A one-dimensional cluster A₂BC with contact forces

The real line holds two bosons A of mass 9, one particle B of mass 1 and a fixed centre C. H = Σpᵢ²/2mᵢ + Σgᵢⱼδ(xᵢ − xⱼ) over six pairs (ħ = 1), where g(AA) = 1, g(AB) = −1, g(AC) = −1 and g(BC) = −3. Is A₂BC stable, and where is the bottom E of its spectrum?

Decimal bounds, including those on the margin of stability, are rounded outwards (lower ones down, upper ones up). Percentages come from the printed bounds.

A pair of reduced mass μ has the cusp exp(−κ|x|), with κ = −μg: κ(AA) = −1 × 9/2 = −9/2, κ(AB) = 1 × 9/10 = 9/10, κ(AC) = 1 × 9 = 9 and κ(BC) = 3 × 1 = 3. So AB is bound at −½ × 9/10 × 1 = −9/20, AC is bound at −½ × 9 × 1 = −9/2 and BC is bound at −½ × 3 × 3 = −9/2.

Share each particle's kinetic energy equally among its attractive pairs (two for A, three for B), which then have reduced masses μ(AB) = 18/7, μ(AC) = 18 and μ(BC) = 3. Dropping the AA repulsion leaves E ≥ −Σμg²/2 = −477/14 ≥ −34.0715.

Barta: E is at least the least Hψ/ψ of any positive ψ. The product ψ of the six cusps cancels every δ, and decays in each gap at the rate a = Σκ of the pairs spanning it. With vᵢ = −∂ᵢ ln ψ/mᵢ, the six orderings up to reflection have
ordering | a | v | Hψ/ψ = −Σ½mv² | probability
AABC | 27/5, 99/5, 21 | −3/5, −8/5, −6/5, 0 | −81/50 − 288/25 − 18/25 = −693/50 | 0.0335
AACB | 27/5, 99/5, 24/5 | −3/5, −8/5, 0, 24/5 | −81/50 − 288/25 − 288/25 = −1233/50 | 0.1465
ABAC | 27/5, 42/5, 21 | −3/5, −3, −7/5, 0 | −81/50 − 9/2 − 441/50 = −747/50 | 0.0789
ABCA | 27/5, 42/5, 27/5 | −3/5, −3, 0, 3/5 | −81/50 − 9/2 − 81/50 = −387/50 | 0.3070
ACAB | 27/5, 42/5, 24/5 | −3/5, 0, 2/5, 24/5 | −81/50 − 18/25 − 288/25 = −693/50 | 0.3453
BAAC | 24/5, 42/5, 21 | −24/5, −2/5, −7/5, 0 | −288/25 − 18/25 − 441/50 = −1053/50 | 0.0888
The least value, in AACB, proves E ≥ −1233/50 = −24.6600. The probabilities go as 1/Πa, and averaging with their unrounded values gives E ≤ −14.2882.

The v need not be a gradient. Squaring ∂ᵢ + mᵢvᵢ proves E ≥ −max Σ½mv² whenever the separation speeds of two neighbours, before and after their exchange, add up to at least −2g: −2 for AA, 2 for AB, 2 for AC and 6 for BC. The centre C keeps v = 0. The optimum rounds to this, with v reversed and negated in mirror images.
ordering | v | Σ½mv²
AABC | −0.62, −1.62, −2.08, 0 | 15.7028
AACB | −0.3, −1.3, 0, 3.92 | 15.6932
ABAC | −1.18, −3.38, −0.92, 0 | 15.7868
ABCA | −1.15, −3, 0, 1.08 | 15.70005
ACAB | −0.84, 0, 0.7, 4.55 | 15.73145
BAAC | −4.36, −0.16, −1.16, 0 | 15.6752
In ACAB, for instance, AC has 0.84 + 1.16 = 2 with CAAB, CA has 0.7 + 1.3 = 2 with AACB and AB has 3.85 − 1.85 = 2 with ACBA. Hence E ≥ −15.7868.

For an upper bound, let the rate in a gap depend freely on the two groups that it separates: a = 7.4 for A–ABC, 4.4 for B–A₂C, 20.9 for C–A₂B, 19.2 for A₂–BC and 10.3 for AB–AC.
ordering | probability, rounded to sum to 1 | v | Σ½mv² | contacts Σga
AABC | 0.0402 | −37/45, −59/45, −1.7, 0 | 12.22 | 7.4 − 19.2 − 62.7 = −74.5
AACB | 0.1910 | −37/45, −59/45, 0, 4.4 | 20.46 | 7.4 − 19.2 − 13.2 = −25
ABAC | 0.0750 | −37/45, −2.9, −53/45, 0 | 13.49 | −7.4 − 10.3 − 20.9 = −38.6
ABCA | 0.2117 | −37/45, −2.9, 0, 37/45 | 10.29 | −7.4 − 30.9 − 7.4 = −45.7
ACAB | 0.3560 | −37/45, 0, 59/90, 4.4 | 14.66 | −7.4 − 10.3 − 4.4 = −22.1
BAAC | 0.1261 | −4.4, −59/90, −53/45, 0 | 17.86 | −4.4 + 10.3 − 20.9 = −15
The unrounded entries give E ≤ −15.0411, and sums of 3, 8 and 24 such functions, with identical particles told apart and then symmetrized, give −15.1159, −15.1775 and −15.2096 (1.2 s).

Against E ≤ −15.2096, relative gaps are 124% for shared kinetic energy, 62% for Barta and 3.3% for the unrounded v, whose bound is −15.7107 (10 ms). Dropping the AA repulsion lowers that to −19.126. Uncertified, the optimum's multipliers (and the trial state) give probability 0.336 (0.349) to ACAB, 0.252 (0.209) to AACB and 0.147 (0.192) to ABCA, the trial state's three likeliest orderings, while ⟨δ⟩ is 1.84 (2.70) for AA, 3.10 (2.91) for AB, 7.60 (7.83) for AC and 3.95 (3.88) for BC.

The same bound on the fragments gives thresholds of at least −11.6332 for A + ABC, at least −6.2501 for B + A₂C, −99/20 for AB + AC, −9/2 for A₂ + BC and at least −1.2023 for C + A₂B. So A₂BC is stable, by at least 3.5764, or about 24% of |E|.